Ground-state phase diagram of the hard-core lattice gas on the edge-decorated honeycomb lattice

The infinite edge-decorated honeycomb lattice has sites (2,0), (0,2) of type A and (3,0), (1,1), (0,3) of type B, repeated with periods (2,2) and (−2,4), with metric R² = x² + xy + y². Each site has an occupation n = 0 or 1, and H = Σ V nᵢnⱼ − Σ μ nᵢ, counting each pair once, with couplings labelled by symmetry class. No two particles may form a pair of class 1.

class | R² | example | pairs per site
1 | 1 | (2,0) to (1,1), A–B | 6/5
2 | 3 | (3,0) to (1,1), B–B | 6/5
3 | 4 | (2,0) to (0,2), A–A | 3/5

Bound the ground-state energy per site, E₀, for all real V₂, V₃, μ_A and μ_B.

With spatial averages θ = ⟨n⟩ and P = ⟨nᵢnⱼ⟩, the energy per site is E = −(2/5)μ_A θ_A − (3/5)μ_B θ_B + (6/5)V₂P₂ + (3/5)V₃P₃. An inequality that holds in every state of a small cluster can be averaged over all the cluster's symmetry images. That makes it a linear constraint on these moments in any configuration, periodic or not. Below, a, b, c, … are the values on a cluster's sites, in order, and brackets give the classes of their pairs.

On the pair a (3,0), b (1,1) [types BB; in class 2], L₁ = ⟨b(1−a)⟩ = θ_B − P₂ ≥ 0.
On (2,0), (0,2) [types AA; in class 3], L₂ = ⟨a(1−b)⟩ = θ_A − P₃ ≥ 0.
On the straight row a (2,0), b (1,1), c (0,2) [types ABA; ab, bc excluded; ac in class 3], the integer N = a+b+c has ⟨N⟩ = 2θ_A + θ_B and ⟨N²⟩ = 2θ_A + θ_B + 2P₃, so (N−1)(N−2) ≥ 0 gives L₃ = 1 − 2θ_A − θ_B + P₃ ≥ 0.
On (2,0), (3,0), (1,1) [types ABB; ab, ac excluded; bc in 2], (a+b+c−1)(a+b+c−2) ≥ 0 gives L₄ = 1 − θ_A − 2θ_B + P₂ ≥ 0.
On the centred triangle a (2,−1), b (2,0), c (3,0), d (1,1) [types BABB; ab, bc, bd excluded; ac, ad, cd in 2], N = a+b+c+d has ⟨N⟩ = θ_A + 3θ_B and ⟨N²⟩ = θ_A + 3θ_B + 6P₂, so (N−1)(N−2) ≥ 0 gives L₅ = 1 − θ_A − 3θ_B + 3P₂ ≥ 0.
On a (4,−4), b (6,−4), c (3,−3), d (0,−2), e (1,−2), f (2,−2), g (6,−2), k (2,−1), l (5,−1), m (−2,0), o (2,0), p (3,0), r (4,0), s (1,1), t (4,1), u (−2,2), v (−1,2), w (0,2), β (4,2), γ (0,3), ζ (0,4), η (2,4) [types AABABAABBAABABBABAABAA], add these lines, whose means follow the arrows:
  −(a + d + g + o + u + β + ζ) − 3(f + r + w) → −16θ_A
  −(c + e + l + t + v + γ) − 3(k + p + s) → −15θ_B
  2(ce + ck + ek + lp + lt + pt + sv + sγ + vγ) → 18P₂
  ab + af + bg + df + dm + fo + gr + mu + or + ow + rβ + uw + wζ + βη + ζη → 15P₃
  ak + dk + gp + pβ + su + sζ − (bc + bl + em + mv + tη + γη) → 0, in a further class 4, with R² = 7
Over 102,760 allowed states the least sum is −9, so L₆ = 9 − 16θ_A − 15θ_B + 18P₂ + 15P₃ ≥ 0.

These, with the obvious P₂ ≥ 0 and P₃ ≥ 0, enclose a polytope with 11 vertices. As E is linear, its least value at a vertex bounds E₀ from below.

vertex | k with Lₖ = 0 | θ_A | θ_B | P₂ | P₃ | E
I | 1, 2, 3, 4, 5 | 1 | 0 | 0 | 1 | (3V₃ − 2μ_A)/5
II | 1, 3 | 1/2 | 0 | 0 | 0 | −μ_A/5
III | 1, 2, 3, 4 | 0 | 1 | 1 | 0 | (6V₂ − 3μ_B)/5
IV | 2, 4, 5 | 0 | 2/3 | 1/3 | 0 | (2V₂ − 2μ_B)/5
V | 2, 5 | 0 | 1/3 | 0 | 0 | −μ_B/5
VI | 1, 2 | 0 | 0 | 0 | 0 | 0
VII | 3, 4, 5 | 1/4 | 1/2 | 1/4 | 0 | (3V₂ − μ_A − 3μ_B)/10
VIII | 3, 5, 6 | 3/8 | 1/4 | 1/24 | 0 | (V₂ − 3μ_A − 3μ_B)/20
IX | 3, 5, 6 | 3/7 | 4/21 | 0 | 1/21 | (V₃ − 6μ_A − 4μ_B)/35
X | 3, 6 | 3/7 | 1/7 | 0 | 0 | (−6μ_A − 3μ_B)/35
XI | 5, 6 | 4/11 | 7/33 | 0 | 0 | (−8μ_A − 7μ_B)/55

Periodic structures realize these:
I: particles on type A and vacancies on type B.
II: particles only where x − y ≡ 2 mod 3 (5-site cell).
III: vacancies on type A and particles on type B.
IV: particles only where y ≡ 1 mod 2 (5-site cell).
V: particles only where x + 2y ≡ 0 mod 6 (5-site cell).
VI: the empty lattice.
VII: particles only at (0,−2), (2,−1), (3,0), (−2,1), (7,1), (0,2), (1,4), (1,7), with periods (4,4), (−4,8) (20-site cell).
VIII: particles only at (0,−4), (2,−2), (−1,−1), (−4,0), (3,0), (−2,1), (7,1), (0,2), (4,2), (1,4), (2,6), (4,7), with periods (−4,8), (10,4) (40-site cell).

No structure was found for IX, X or XI, so the bounds do not meet everywhere. At μ_A = 1, μ_B = 1, V₂ = 1, V₃ = 1, for example, XI and VIII give −3/11 ≤ E₀ ≤ −1/4, a gap of 2.7% of the range of the realized vertices' energies, −1/4 to 3/5. A structure found away from the vertices narrows this gap. A realized vertex is a ground state wherever no adjacent vertex (in brackets) is lower, for example:
VI: 3V₃ ≥ 2μ_A (I), μ_A ≤ 0 (II), 2V₂ ≥ μ_B (III), μ_B ≤ 0 (V).
VII: 2V₃ + μ_B ≥ V₂ + μ_A (I), 9V₂ + μ_A ≥ 3μ_B (III), V₂ + μ_A ≥ μ_B (IV), 3μ_B ≥ 5V₂ + μ_A (VIII).
VIII: 5V₂ + μ_A ≥ 3μ_B (VII), 4V₃ + 5μ_B ≥ 7V₂ + 3μ_A (IX), 9μ_B ≥ 7V₂ + 3μ_A (X), μ_A + 5μ_B ≥ 11V₂ (XI).

The last table starts from the box in which each moment has its own range, and admits the Lₖ by cluster size. It counts the region's vertices and those that a structure realizes. The searches whose results were kept took 0.6 s.

inequalities | vertices | realized | relative volume
none | 16 | 3 | 81.5
up to 2 sites | 9 | 3 | 20.4
up to 3 sites | 6 | 4 | 1.13
up to 4 sites | 8 | 7 | 1.00001
up to 22 sites | 11 | 8 | 1.00000